The hyperfine ground state of a donor with 53 nuclei

A spin 1/2, S₁, has H = Σ A S₁·I (model values, MHz) with 1 × ⁷⁵As (I = 3/2, A = 60), 2 × ²⁹Si (I = 1/2, A = 40), 2 × ²⁹Si (I = 1/2, A = 20), 6 × ²⁹Si (I = 1/2, A = 10), 6 × ²⁹Si (I = 1/2, A = 8), 12 × ²⁹Si (I = 1/2, A = 5) and 24 × ²⁹Si (I = 1/2, A = 2). Bound the lowest energy E₀.

Bounds are rounded outwards (lower ones down, upper ones up), term by term in the sums for δ. Errors come from the printed bounds.

E₀ is at least the sum of the minima of H's parts, and for spins a ≤ b a dot product lies between −a(b+1) and ab. Nucleus by nucleus, E₀ ≥ −60×(1/2)×(3/2 + 1) − 2×40×(1/2)×(1/2 + 1) − 2×20×(1/2)×(1/2 + 1) − 6×10×(1/2)×(1/2 + 1) − 6×8×(1/2)×(1/2 + 1) − 12×5×(1/2)×(1/2 + 1) − 24×2×(1/2)×(1/2 + 1) = −327.

Call the groups' total spins S₂ to S₈. A star of bonds has no sign problem, so by Perron–Frobenius the ground state has each at its largest size, K = 3/2 for S₂, 2×1/2 = 1 for S₃, 2×1/2 = 1 for S₄, 6×1/2 = 3 for S₅, 6×1/2 = 3 for S₆, 12×1/2 = 6 for S₇ and 24×1/2 = 12 for S₈. Lieb–Mattis gives its total spin, S = |3/2 + 1 + 1 + 3 + 3 + 6 + 12 − 1/2| = 27. The collinear state gives E₀ ≤ −(1/2)×(60×3/2 + 40×1 + 20×1 + 10×3 + 8×3 + 5×6 + 2×12) = −129, and group by group E₀ ≥ −60×(1/2)×(3/2 + 1) − 40×(1/2)×(1 + 1) − 20×(1/2)×(1 + 1) − 10×(1/2)×(3 + 1) − 8×(1/2)×(3 + 1) − 5×(1/2)×(6 + 1) − 2×(1/2)×(12 + 1) = −201.5.

Slice the couplings into nested layers, each with one coupling to a sum of spins S(…):
  20 S₁·S₂ ≥ −20×(1/2)×(3/2 + 1) = −25
  20 S₁·S(2,3) ≥ −20×(1/2)×(5/2 + 1) = −35
  10 S₁·S(2,3,4) ≥ −10×(1/2)×(7/2 + 1) = −22.5
  2 S₁·S(2,3,4,5) ≥ −2×(1/2)×(13/2 + 1) = −7.5
  3 S₁·S(2…6) ≥ −3×(1/2)×(19/2 + 1) = −15.75
  3 S₁·S(2…7) ≥ −3×(1/2)×(31/2 + 1) = −24.75
  2 S₁·S(2…8) ≥ −2×(1/2)×(55/2 + 1) = −28.5
So E₀ ≥ −159.

For spin 1/2 and A > 0 the ground state has every group up and the central spin down, mixed with single flip-flops. Its energy is −ΣAK/2 − δ, where the secular equation reads δ = Σ A²K/(2ΣAK + 2δ − A). Here 2ΣAK = 516 and A²K = 60²×3/2 = 5400, 40²×1 = 1600, 20²×1 = 400, 10²×3 = 300, 8²×3 = 192, 5²×6 = 150, 2²×12 = 48. The right side falls with δ, so upper and lower bounds alternate, starting from half the largest A:
  δ ≤ 30 gives δ ≥ 5400/516 + 1600/536 + 400/556 + 300/566 + 192/568 + 150/571 + 48/574 ≥ 10.46 + 2.98 + 0.71 + 0.53 + 0.33 + 0.26 + 0.08 = 15.35
  δ ≥ 15.35 gives δ ≤ 5400/486.7 + 1600/506.7 + 400/526.7 + 300/536.7 + 192/538.7 + 150/541.7 + 48/544.7 ≤ 11.1 + 3.16 + 0.76 + 0.56 + 0.36 + 0.28 + 0.09 = 16.31
  δ ≤ 16.31 gives δ ≥ 5400/488.62 + 1600/508.62 + 400/528.62 + 300/538.62 + 192/540.62 + 150/543.62 + 48/546.62 ≥ 11.051 + 3.145 + 0.756 + 0.556 + 0.355 + 0.275 + 0.087 = 16.225
  δ ≥ 16.225 gives δ ≤ 5400/488.45 + 1600/508.45 + 400/528.45 + 300/538.45 + 192/540.45 + 150/543.45 + 48/546.45 ≤ 11.056 + 3.147 + 0.757 + 0.558 + 0.356 + 0.277 + 0.088 = 16.239
So E₀ ≥ −(516/4 + 16.239) = −145.239, and E₀ ≤ −145.225.

From above, couple spins of sizes a and b to c (a ⊗ b → c), step by step. In a coupled state Sᵢ acts as gᵢS(X) (projection theorem), with g = 1 at first. Joining X to Y adds the energy G times the product S(X)·S(Y), where G = Σ A gᵢgⱼ over the bonds between them:
  Align S(2,3,4,5) to 13/2: g = 2/13 for spin 1, 3/13 for spin 3/2 and 6/13 for spin 3.
  Align S(6,7,8) to 21: g = 1/7 for spin 3, 2/7 for spin 6 and 4/7 for spin 12.
  S₁ with S(2,3,4,5), 1/2 ⊗ 13/2 → 6: product (42 − 0.75 − 48.75)/2 = −3.75, G = 60×(3/13) + 40×(2/13) + 20×(2/13) + 10×(6/13) = 360/13, energy −1350/13; g scales by (0.75 − 3.75)/42 = −1/14 and 15/14.
  S(1…5) with S(6,7,8), 6 ⊗ 21 → 27: product (756 − 42 − 462)/2 = 126, G = 8×(−1/14)×(1/7) + 5×(−1/14)×(2/7) + 2×(−1/14)×(4/7) = −13/49, energy −234/7.
So E₀ ≤ −1350/13 − 234/7 = −12492/91, with S = 27.

Diagonalizing 8 states certifies −145.2348 ≤ E₀ ≤ −145.2347 MHz. Measured from the upper end, and relative to the 16.2347 that it gains below the collinear state, the errors are 1120% for nuclei, 347% for groups, 85% for layers, 0.026% for δ's lower bound on E₀ and 49% for the coupled state. At total Sᶻ = 27, ⟨Sᶻ⟩ ≈ −0.439 for S₁, 1.458 for S₂, 0.988 for S₃, 0.997 for S₄, 2.998 for S₅, 2.999 for S₆, 5.999 for S₇ and 12.000 for S₈.